Boundary terms in a cluster bound for the two-orbital Kanamori model on the chain at n = 5/4

Spin-½ electrons move on an infinite one-dimensional lattice. Each site i also has a second orbital, labelled i′. The bonds are j–(j+1). Each site has two bonds.

  H = Σ_bonds [−t T_ij − t′ T_i′j′] + Σ_sites [U d_i + U₂ d_i′ + U′ n_i n_i′ − J_H(2 S_i·S_i′ + (1/2) n_i n_i′ − P_ii′)],

with T_ij = Σ_σ (c†_iσ c_jσ + h.c.), n_i = n_i↑ + n_i↓, d_i = n_i↑ n_i↓, S_i the spin at i and P_ij = c†_i↑ c†_i↓ c_j↓ c_j↑ + h.c. Here t = 1, t′ = 1, U = 6, U₂ = 6, U′ = 3 and J_H = 1.5. There are n = 5/4 electrons per site, and e is the ground-state energy per site.

Take 3 consecutive sites, numbered 1 to 3. Which equalities between the means of equivalent operators raise its lower bound on e most, starting from equal weights?

Bounds are rounded outwards (lower ones down, upper ones up). Gaps and percentages come from the printed numbers.

Averaging a ground state over the lattice's symmetries keeps its energy and gives equivalent terms equal means. So if a cluster operator h has the same total coefficient, for each type of term, as one cell of H − μ Σ (n_i + n_i′), then e − 1.25μ = ⟨h⟩, which is at least the lowest level λ of h over all sectors of particle number and Sᶻ. Each bound has its own best μ, and a cluster's means refer to a mixture of the lowest states of h with the right density. The cluster has the bonds 12 23. Equal weights give
  h = −0.5(T_12 + T_1′2′ + T_23 + T_2′3′) + 2(d_1 + d_1′ + d_2 + d_2′ + d_3 + d_3′) + 0.75(n_1 n_1′ + n_2 n_2′ + n_3 n_3′) − (S_1·S_1′ + S_2·S_2′ + S_3·S_3′) + 0.5(P_11′ + P_22′ + P_33′) − μ[(1/3)(n_1 + n_1′ + n_2 + n_2′ + n_3 + n_3′)],
and e ≥ −1.2288 at μ ≈ 0.35. The largest sector has 400 states. Some of the means that should agree are (uncertified)
  d_1 0.016, d_2 0.053;
  d_1′ 0.016, d_2′ 0.053;
  n_1 n_1′ 0.311, n_2 n_2′ 0.375;
  S_1·S_1′ 0.058, S_2·S_2′ 0.033;
  n_1 0.608, n_2 0.660;
  n_1′ 0.608, n_2′ 0.660.

Upper bounds come from trial states. Uncorrelated sites, filled at random so as to minimize just the on-site terms, have energy 0.375. A Hartree–Fock state (local spins up to 0.31 per orbital, a net spin of 0.62 per site) gives e ≤ −0.5903. Matrix-product states of bond dimension 16, 40 and 100 give e ≤ −0.7271, −0.7995 and −0.8197. A gap is the distance from a lower bound to −0.8197, relative to the energy 0.375 + 0.8197 = 1.1947 gained over the uncorrelated sites.

If operators F and G are equivalent in the lattice, a multiple of F − G may be added to h, and the best one forces ⟨F⟩ = ⟨G⟩. Below, operators are averaged over the permutations generated by (1 3). We write X_ij = Σ_σ (c†_iσ c_jσ + h.c.) n_i,−σ and S_ij = ½ c†_i σ c_j + h.c. (σ being the Pauli matrices). For the five types of operator whose means disagree most, among simple ones on up to three orbitals, imposing just the most violated relation gives
  X_21 − X_12, with mean 0.139: e ≥ −1.2118;
  X_2′1′ − X_1′2′, with mean 0.139: e ≥ −1.2118;
  n_2 n_2′ − n_1 n_1′, with mean 0.064: e ≥ −1.2260;
  S_1′·S_12 − S_2′·S_12, with mean 0.055: e ≥ −1.2171;
  S_1·S_1′2′ − S_2·S_1′2′, with mean 0.055: e ≥ −1.2171.
Each step below makes such trials and keeps the best, reoptimizing all coefficients.
step | F | G | ⟨F⟩, ⟨G⟩ before | both after | lower bound | its rise as a share of the starting gap
1 | X_21 | X_12 | 0.306, 0.167 | 0.184 | −1.2118 | 4.2%
2 | X_2′1′ | X_1′2′ | 0.364, 0.199 | 0.227 | −1.1893 | 5.5%
3 | S_1·S_1′2′ | S_2·S_1′2′ | 0.059, 0.015 | 0.035 | −1.1820 | 1.8%
4 | n_1 n_2 n_2′ | n_1 n_1′ n_2 | 0.171, 0.128 | 0.132 | −1.1771 | 1.2%
5 | n_1′ | n_2′ | 0.685, 0.629 | 0.597 | −1.1750 | 0.5%
6 | S_1′·S_12 | S_2′·S_12 | 0.045, 0.030 | 0.036 | −1.1739 | 0.3%
7 | n_1′ n_2 n_2′ | n_1 n_1′ n_2′ | 0.153, 0.134 | 0.137 | −1.1724 | 0.4%
8 | n_1 | n_2 | 0.635, 0.618 | 0.625 | −1.1720 | 0.1%
9 | P_22′ | P_11′ | −0.009, −0.015 | −0.012 | −1.1716 | 0.1%
10 | n_2 n_2′ | n_1 n_1′ | 0.333, 0.329 | 0.331 | −1.1705 | 0.3%
11 | n_1′ T_12 | n_2′ T_12 | 0.626, 0.619 | 0.623 | −1.1701 | 0.1%
12 | n_1 T_1′2′ | n_2 T_1′2′ | 0.627, 0.619 | 0.623 | −1.1697 | 0.1%

Steps 1, 2, 3, 4, 6, 7, 11 and 12 bring in operators that h did not contain. Rounded to three decimals, the final certificate, at μ = 0.484, adds to h
  0.312(X_21 − X_12) + 0.312(X_2′1′ − X_1′2′) + 0.269(S_1·S_1′2′ − S_2·S_1′2′) − 0.329(n_1 n_2 n_2′ − n_1 n_1′ n_2) + 0.353(n_1′ − n_2′) + 0.269(S_1′·S_12 − S_2′·S_12) − 0.329(n_1′ n_2 n_2′ − n_1 n_1′ n_2′) + 0.353(n_1 − n_2) + 0.067(P_22′ − P_11′) + 0.97(n_2 n_2′ − n_1 n_1′) + 0.111(n_1′ T_12 − n_2′ T_12) + 0.111(n_1 T_1′2′ − n_2 T_1′2′).
With 0, 1, 2, … electrons the lowest levels are about 0.00, −1.00, −1.66, −1.775, −1.775, −1.21, −0.61, 1.78, 4.20, 7.51, 10.99, 14.92, 19.06. The proved minimum gives e ≥ −1.7747 + 0.484 × 1.25 = −1.1697.

Optimizing the weights of H's terms imposes 7 relations and gives −1.1694. Whole families (on any orbitals, primed or not), with Y_ij = Σ_σ (c†_iσ c_jσ + h.c.)(n_i,−σ − n_j,−σ)² and R_kij = c†_k↑ c†_k↓ (c_i↓ c_j↑ + c_j↓ c_i↑) + h.c., add to that:
family | more relations | lower bound | share of that gap closed
+ n_k S_i·S_j | 6 | −1.1688 | 0.2%
+ n_i d_j | 6 | −1.1690 | 0.1%
+ d_k S_i·S_j | 6 | −1.1690 | 0.1%
+ n_k n_i n_j | 2 | −1.1691 | 0.1%
+ the families on up to two orbitals together | 21 | −1.1690 | 0.1%
+ the families on up to three orbitals together | 59 | −1.1682 | 0.3%
The single families' largest mismatches at the optimized weights are n_2 S_1·S_2′ −0.030 against n_1 S_1′·S_2 −0.032; n_1 d_2′ 0.020 against n_2 d_1′ 0.019; d_1 S_1′·S_2′ −0.0027 against d_2 S_1′·S_2′ −0.0031; n_1 n_1′ n_2 0.142 against n_1 n_2 n_2′ 0.140.
The families S_k·S_ij, n_k T_ij, d_i d_j, d_k T_ij, T_ij, n_i n_j, S_i·S_j, P_ij, X_ij, Y_ij and R_kij, with 39 relations in all, gain next to nothing alone and have no row. The last row took 1 s from a warm start, and the twelve chosen relations reach 98% of its gain over their starting point.

The gap 0.3485 of the best bound splits among the terms of H by the difference of their uncertified means:
term | coefficient per site | mean in the bound | in the best trial state | part of the gap
d_i | 6 | 0.02742 | 0.02092 | −0.0390
d_i′ | 6 | 0.02742 | 0.02090 | −0.0391
n_i n_i′ | 2.25 | 0.33265 | 0.33590 | 0.0073
S_i·S_i′ | −3 | 0.04972 | 0.05795 | −0.0247
P_ii′ | 1.5 | −0.01206 | −0.00974 | 0.0035
T_ij | −1 | 1.03922 | 0.81901 | 0.2202
T_i′j′ | −1 | 1.03919 | 0.81901 | 0.2202
These approximate parts add up to 0.3484.

Result: −1.1682 ≤ e ≤ −0.8197, a gap of 29%. The lower bound comes from adding the families on up to three orbitals together, by a separate certificate that is not shown. The best mean-field energy found, −0.5903, is too high by 0.2294 to 0.5779.